Stark shift of difluoromethanol at 40 kV/cm

Treat difluoromethanol (SMILES OC(F)F), with the dihedral H–C–O–H near 180°, as a rigid rotor with principal axes a, b and c, ignoring nuclear spin and any torsion or inversion (whose tunnelling can average away a component of a real dipole). Its calculated dipole (B3LYP/def2-SVPD) is 0.75 D along the a axis, 0.04 D along the b axis and 0.1 D along the c axis. With no angular momentum about the field, a state is a function of the field's direction n = (x, y, z) in the frame (a, b, c). In GHz, with its rounded rotational constants, a coupling of 0.5034 per D·kV/cm and L = −i n×∇ on the unit sphere,

H = 10.11 L_x² + 10.05 L_y² + 5.63 L_z² − 15.1x − 0.8y − 2z.

Bound its lowest eigenvalue E, and how well 40 kV/cm orients the dipole. All claims are about this model, not about experiment.

Bounds, including derived ones and any figure marked "at least", are rounded outwards (lower ones down, upper ones up), and the field term's minimum is rounded down. Gaps and percentages come from the printed bounds.

The field term alone gives E ≥ −15.2529. To use the kinetic energy, take Barta's bound E ≥ min Hψ/ψ with ψ = exp(k·n). The linear part of this local energy is (15.68k_x − 15.1)x + (15.74k_y − 0.8)y + (20.16k_z − 2)z, and the rest is −10.11(n×k)_x² − 10.05(n×k)_y² − 5.63(n×k)_z². Cancelling the linear part, with k ≈ (0.963, 0.0508, 0.0992), proves E ≥ −9.45. The better choice k = (0.65, 0.04, 0.072) has

Hψ/ψ ≈ −4.908x − 0.17y − 0.548z − 0.061x² + 0.293xy + 0.941xz − 2.431y² + 0.058yz − 4.262z².

Add 4.32(x² + y² + z² − 1), which is zero, and complete the squares:

4.259(x + 0.03437y + 0.1104z − 0.5762)² + 1.884(y + 0.006875z − 0.0004538)² + 0.005667(z − 0.5684)² − 5.736.

Done in exact fractions, this gives E ≥ −5.74.

From above, k = (0.81, 0.04, 0.09) has |⟨n⟩| = coth 2|k| − 1/(2|k|) = 0.466751, with |k| = 0.815966, and energy (0.466751/0.815966)(7.84·0.81² + 7.87·0.04² + 10.08·0.09² − 15.1·0.81 − 0.8·0.04 − 2·0.09). Hence E ≤ −4.121.

For a convergent ladder, keep the spherical harmonics up to J, and within the rest replace the field term by its minimum, about −15.2529. That lowers H and leaves only shell J + 1 coupled; higher shells lie above 5.63(J + 2)(J + 3) − 15.2529. At J = 0 the coupled levels solve E = −15.1²/[3(0.43 − E)] − 0.8²/[3(0.49 − E)] − 2²/[3(4.91 − E)], and the bound is the least of all these.

J | lower | Ritz (upper) | gap/|E| | time
0 | −8.6 | 0 | 207% | 5 ms
1 | −4.26 | −3.93 | 7.9% | 4 ms
2 | −4.1580 | −4.1544 | 0.087% | 5 ms
3 | −4.157400 | −4.157385 | 0.00036% | 6 ms
4 | −4.1573982 | −4.1573980 | 4.8×10⁻⁶% | 7 ms

So the exponentials miss E by 38% from below and 0.88% from above, and the ladder passes them at J = 1 and J = 2. Second-order perturbation theory, −(15.1²/15.68 + 0.8²/15.74 + 2²/20.16)/3 = −4.927, is too low by at least 0.76. Harmonic libration about the field, with quanta 13.19 and 17.51, gives half their sum less 15.2529, or 0.097, too high by at least 4.2. Taken alone, the dipole along a gives [−4.0974, −4.0973], the dipole along b gives [−0.013546, −0.013545] and the dipole along c gives [−0.065980, −0.065979]; their sum is too low by at least 0.019.

E is concave in the field, and its slope against the relative field is −√(15.1² + 0.8² + 2²)⟨cos⟩, for the angle between dipole and field. At 39.6 and 40.4 kV/cm it is at least −4.08535 and −4.22986, against at most −4.15739 midway. So (−4.08535 + 4.15739)/0.01 ≤ √(15.1² + 0.8² + 2²)⟨cos⟩ ≤ (−4.15739 + 4.22986)/0.01, and for difluoromethanol ⟨cos⟩ lies in [0.4723, 0.4752]. The last Ritz state has ⟨n⟩ = (0.471, 0.025, 0.05), uncertified, for a dipole along (0.99, 0.052, 0.131). The next eigenvalue of this H, 15.68 above E without a field, lies in [14.07687, 14.07688] by the last row's matrices, which is 18.2342 to 18.2343 above it.

Gaps and ratios use the printed bounds unless stated. Intermediate decimals and uncertified values are each rounded from full precision, but the libration estimate uses the printed ones. The comparisons with E use the table's best bounds, which are tighter than the worked exponentials'.